Consistent marginals for the spin-1 XY chain with a field along z

Each site n ∈ ℤ has a spin Sₙ of length 1 (ħ = 1), and

H = Σₙ [−SˣₙSˣₙ₊₁ − 0.75 SʸₙSʸₙ₊₁ − 2 Sᶻₙ].

Bound the ground-state energy per site, e, by requiring a cluster's density matrix to look translation invariant.

Gaps and percentages come from the printed, rounded numbers.

On S₁S₂S₃, sharing each term equally among its copies gives

K = −(1/2) (Sˣ₁Sˣ₂ + Sˣ₂Sˣ₃) − (3/8) (Sʸ₁Sʸ₂ + Sʸ₂Sʸ₃) − (2/3) (Sᶻ₁ + Sᶻ₂ + Sᶻ₃),

whose translates add up to H. The sectors of K begin at −2.01247 for even parity of the number of steps down from all spins up and −1.961 for odd. So e ≥ −2.01247 (bounds are verified and rounded outwards). Averaged over translations, the true state has the same reduced density matrix (marginal) on S₁S₂ and S₂S₃, and minimizing ⟨K⟩ under that condition raises the bound to −2.01042. To see what matters, each row below requires one more operator to have the same mean on all its copies in the cluster. Each was picked for its gain and simplicity, from up to 13 tried at that step.

operator | copies' means in the previous optimal density matrix | e ≥ | part of the full gain so far
Sᶻₙ | 0.984, 0.972, 0.984 | −2.01047 | 98%
(Sˣₙ)² | 0.545, 0.541, 0.545 | −2.01042 | 100%

The multipliers of these conditions add terms that cancel between translates. Rounded, they give the certificate

K′ = −0.5 Sˣ₁Sˣ₂ − 0.5 Sˣ₂Sˣ₃ − 0.375 Sʸ₁Sʸ₂ − 0.375 Sʸ₂Sʸ₃ − 0.5 Sᶻ₁ − Sᶻ₂ − 0.5 Sᶻ₃.

The multiplier of (Sˣₙ)² rounds to zero. The sectors of K′ begin at −2.010523 for even parity and −1.927 for odd. So e ≥ −2.01053. The last row's −2.01042 uses the multipliers before rounding, in a separate certificate.

On S₁…S₄, equal shares give −2.01208, and equal marginals on S₁S₂S₃ and S₂S₃S₄ give −2.00911.

operator | copies' means in the previous optimal density matrix | e ≥ | part of the full gain so far
Sᶻₙ | 0.985, 0.968, 0.968, 0.985 | −2.00934 | 92%
Sᶻₙ(Sᶻₙ₊₁)² | 0.977, 0.975, 0.978 | −2.00916 | 98%

Rounded, the multipliers of these conditions give

K″ = −0.33 Sˣ₁Sˣ₂ − 0.34 Sˣ₂Sˣ₃ − 0.33 Sˣ₃Sˣ₄ − 0.25 Sʸ₁Sʸ₂ − 0.25 Sʸ₂Sʸ₃ − 0.25 Sʸ₃Sʸ₄ − 0.27 Sᶻ₁ − 0.61 Sᶻ₂ − 0.77 Sᶻ₃ − 0.35 Sᶻ₄ − 0.05 Sᶻ₁(Sᶻ₂)² − 0.1 Sᶻ₂(Sᶻ₃)² + 0.15 Sᶻ₃(Sᶻ₄)².

The sectors of K″ begin at −2.009142 for even parity and −1.979 for odd. So e ≥ −2.00915. This beats the last row, because rounding has also made the shares of SˣₙSˣₙ₊₁ unequal. The full −2.00911 uses all the conditions, in a separate certificate.

Matrix-product states of bond dimension χ give e ≤ −2.0070 (χ = 2 to 32). The best product state found has −2.00000, so the correlation energy is about 0.00700. The table's three lower bounds impose no condition, equal means for the terms of H, and equal marginals. The gap from the third to −2.0070 is given relative to the correlation energy.

cluster | states | no condition | terms of H | marginals | gap | time
S₁S₂ | 9 | −2.0126 | −2.0126 | −2.0126 | 80% | 0.3 s
S₁S₂S₃ | 27 | −2.01247 | −2.01047 | −2.01042 | 49% | 0.03 s
S₁…S₄ | 81 | −2.01208 | −2.00912 | −2.00911 | 30% | 0.07 s
S₁…S₅ | 243 | −2.0116 | −2.0084 | −2.0084 | 20% | 2 s

Hence −2.0084 ≤ e ≤ −2.0070. The lower bound comes from the marginals on S₁…S₅, by a separate certificate that is not printed. On S₁…S₅, operators outside H add nothing to the digits of −2.0084.

uncertified mean | optimum on 3 spins | on 5 | trial state
SˣₙSˣₙ₊₁ | 0.095 | 0.080 | 0.065
SʸₙSʸₙ₊₁ | −0.070 | −0.053 | −0.048
Sᶻₙ | 0.984 | 0.984 | 0.989
(Sˣₙ)² | 0.543 | 0.536 | 0.530

The optimum has entropy under 0.01 bits on S₁S₂S₃ but 0.10 on S₁S₂, a drop that no translation-invariant state can have. On S₁…S₅ the drop is 0.11 bits.

With coefficient g on O = Sᶻₙ, equal marginals within S₁…S₄ and freshly optimized trial states with χ ≤ 16 give:

g | e ≥ | e ≤ | product state | gap | ⟨O⟩ at the optimum | in the trial state
−0.5 | −1.123 | −1.108 | −1.063 | 33% | 0.230 | 0.222
−1 | −1.291 | −1.277 | −1.250 | 52% | 0.466 | 0.455
−2 | −2.00911 | −2.0070 | −2.00000 | 30% | 0.984 | 0.989
−3 | −3.00350 | −3.00317 | −3.00000 | 10% | 0.998 | 0.998
−4 | −4.00229 | −4.00216 | −4.00000 | 6.0% | 0.999 | 0.999